Ground state of a quantum graph with three independent loops and nine Dirichlet ends

The wires are AB, AN, BC, BE, CD, DF, DG, EL, FI, GH, GM, HK, IJ, KL, KM, LN, AO, BO, CO, EO, FO, HO, IO, MO, NO of length 1. On each, the Hamiltonian is −d²/dx². At an end marked O, ψ = 0. At the vertices A to N, ψ is continuous and its outgoing slopes add up to zero. Bound the lowest level λ₁.

Bounds are rounded outwards (lower ones down, upper ones up), and the tabulated energies are rounded up. Gaps come from the printed bounds.

The total length is 25, and cutting IJ would isolate a part from O, so rearrangement onto an interval with one free end gives λ₁ ≥ π²/2500 ≥ 0.00394.

The torsion function w solves −w″ = 1. Its vertex values, named after the vertices, obey Σ(own − neighbour's)/ℓ = Σℓ/2, summed over a vertex's wires, of lengths ℓ:

6A − 2B − 2N = 3
−A + 4B − C − E = 2
−2B + 6C − 2D = 3
−2C + 6D − 2F − 2G = 3
−2B + 6E − 2L = 3
−2D + 6F − 2I = 3
−2D + 6G − 2H − 2M = 3
−2G + 6H − 2K = 3
−2F + 6I − 2J = 3
−2I + 2J = 1
−2H + 6K − 2L − 2M = 3
−2E − 2K + 6L − 2N = 3
−2G − 2K + 6M = 3
−2A − 2L + 6N = 3

So (A, B, C, D, E, F, G, H, I, J, K, L, M, N) = (857, 935, 998, 1390, 993, 1002, 1501, 1222, 947, 1170, 1496, 1375, 1222, 967)/446.

wire | ℓ | w, with x from the first end | maximum | ∫w | ∫w²
AB | 1 | 857/446 + 301x/446 − x²/2 | 2.149 at x = 301/446 | 2.092 | 4.382
AN | 1 | 857/446 + 333x/446 − x²/2 | 2.200 at x = 333/446 | 2.128 | 4.536
BC | 1 | 935/446 + 143x/223 − x²/2 | 2.302 at x = 143/223 | 2.250 | 5.067
BE | 1 | 935/446 + 281x/446 − x²/2 | 2.295 at x = 281/446 | 2.245 | 5.042
CD | 1 | 499/223 + 615x/446 − x²/2 | 3.117 at D | 2.760 | 7.686
DF | 1 | 695/223 − 165x/446 − x²/2 | 3.117 at D | 2.765 | 7.709
DG | 1 | 695/223 + 167x/223 − x²/2 | 3.397 at x = 167/223 | 3.324 | 11.058
EL | 1 | 993/446 + 605x/446 − x²/2 | 3.083 at L | 2.738 | 7.559
FI | 1 | 501/223 + 84x/223 − x²/2 | 2.318 at x = 84/223 | 2.268 | 5.148
GH | 1 | 1501/446 − 28x/223 − x²/2 | 3.365 at G | 3.136 | 9.869
GM | 1 | 1501/446 − 28x/223 − x²/2 | 3.365 at G | 3.136 | 9.869
HK | 1 | 611/223 + 497x/446 − x²/2 | 3.354 at K | 3.130 | 9.832
IJ | 1 | 947/446 + x − x²/2 | 2.623 at J | 2.457 | 6.057
KL | 1 | 748/223 + 51x/223 − x²/2 | 3.380 at x = 51/223 | 3.302 | 10.910
KM | 1 | 748/223 − 51x/446 − x²/2 | 3.354 at K | 3.130 | 9.832
LN | 1 | 1375/446 − 185x/446 − x²/2 | 3.083 at L | 2.709 | 7.409
AO | 1 | 857/446 − 317x/223 − x²/2 | 1.922 at A | 1.044 | 1.399
BO | 1 | 935/446 − 356x/223 − x²/2 | 2.096 at B | 1.132 | 1.648
CO | 1 | 499/223 − 775x/446 − x²/2 | 2.238 at C | 1.202 | 1.864
EO | 1 | 993/446 − 385x/223 − x²/2 | 2.226 at E | 1.197 | 1.846
FO | 1 | 501/223 − 779x/446 − x²/2 | 2.247 at F | 1.207 | 1.878
HO | 1 | 611/223 − 999x/446 − x²/2 | 2.740 at H | 1.453 | 2.739
IO | 1 | 947/446 − 362x/223 − x²/2 | 2.123 at I | 1.145 | 1.688
MO | 1 | 611/223 − 999x/446 − x²/2 | 2.740 at M | 1.453 | 2.739
NO | 1 | 967/446 − 372x/223 − x²/2 | 2.168 at N | 1.167 | 1.756

For a positive function, the least value of −w″/w is a lower bound (Barta), so λ₁ ≥ 1/max w ≥ 0.2943. As a trial state, w gives λ₁ ≤ ∫w/∫w² ≈ 54.57/139.5, at most 0.3912.

Grounding one more vertex (ψ = 0 there) gives a lowest level of at most λ₂. The new torsion function peaks at 3.259 for A, 3.095 for B, 3.119 for C, 2.895 for D, 3.158 for E, 3.211 for F, 2.513 for G, 2.489 for H, 3.316 for I, 3.350 for J, 2.548 for K, 2.923 for L, 2.489 for M and 3.206 for N. With H grounded it has A = 22363/12637, B = 48431/25274, C = 49379/25274, D = 61795/25274, E = 49071/25274, F = 24996/12637, G = 48103/25274, I = 25135/12637, J = 62907/25274, K = 47795/25274, L = 60871/25274, M = 44603/25274, N = 23918/12637 and peaks at J, so Barta gives λ₂ ≥ 0.401.

With more digits, the energy of w is 54.572/139.52 ≈ 0.3911, and its variance is 25/139.52 − 0.3911² ≈ 0.0262. Temple's bound is 0.3911 − 0.0262/(0.401 − 0.3911), which leaves nothing. Each further step solves −v″ = w and replaces w by v. The table gives its energy and variance, and Temple's bound both with λ₂ ≥ 0.401 and with λ₂ ≥ 0.633, which an exact count of levels proves.

step | upper | variance | lower, with 0.401 | with 0.633 | smaller gap/upper | time so far
1 | 0.3912 | 0.0262 | no bound | 0.2828 | 28% | <1 ms
2 | 0.38124 | 0.000978 | 0.3317 | 0.3773 | 1.0% | 3 ms
3 | 0.379565 | 0.0002027 | 0.37010 | 0.37876 | 0.21% | 7 ms
4 | 0.37919 | 4.7×10⁻⁵ | 0.37703 | 0.37900 | 0.050% | 10 ms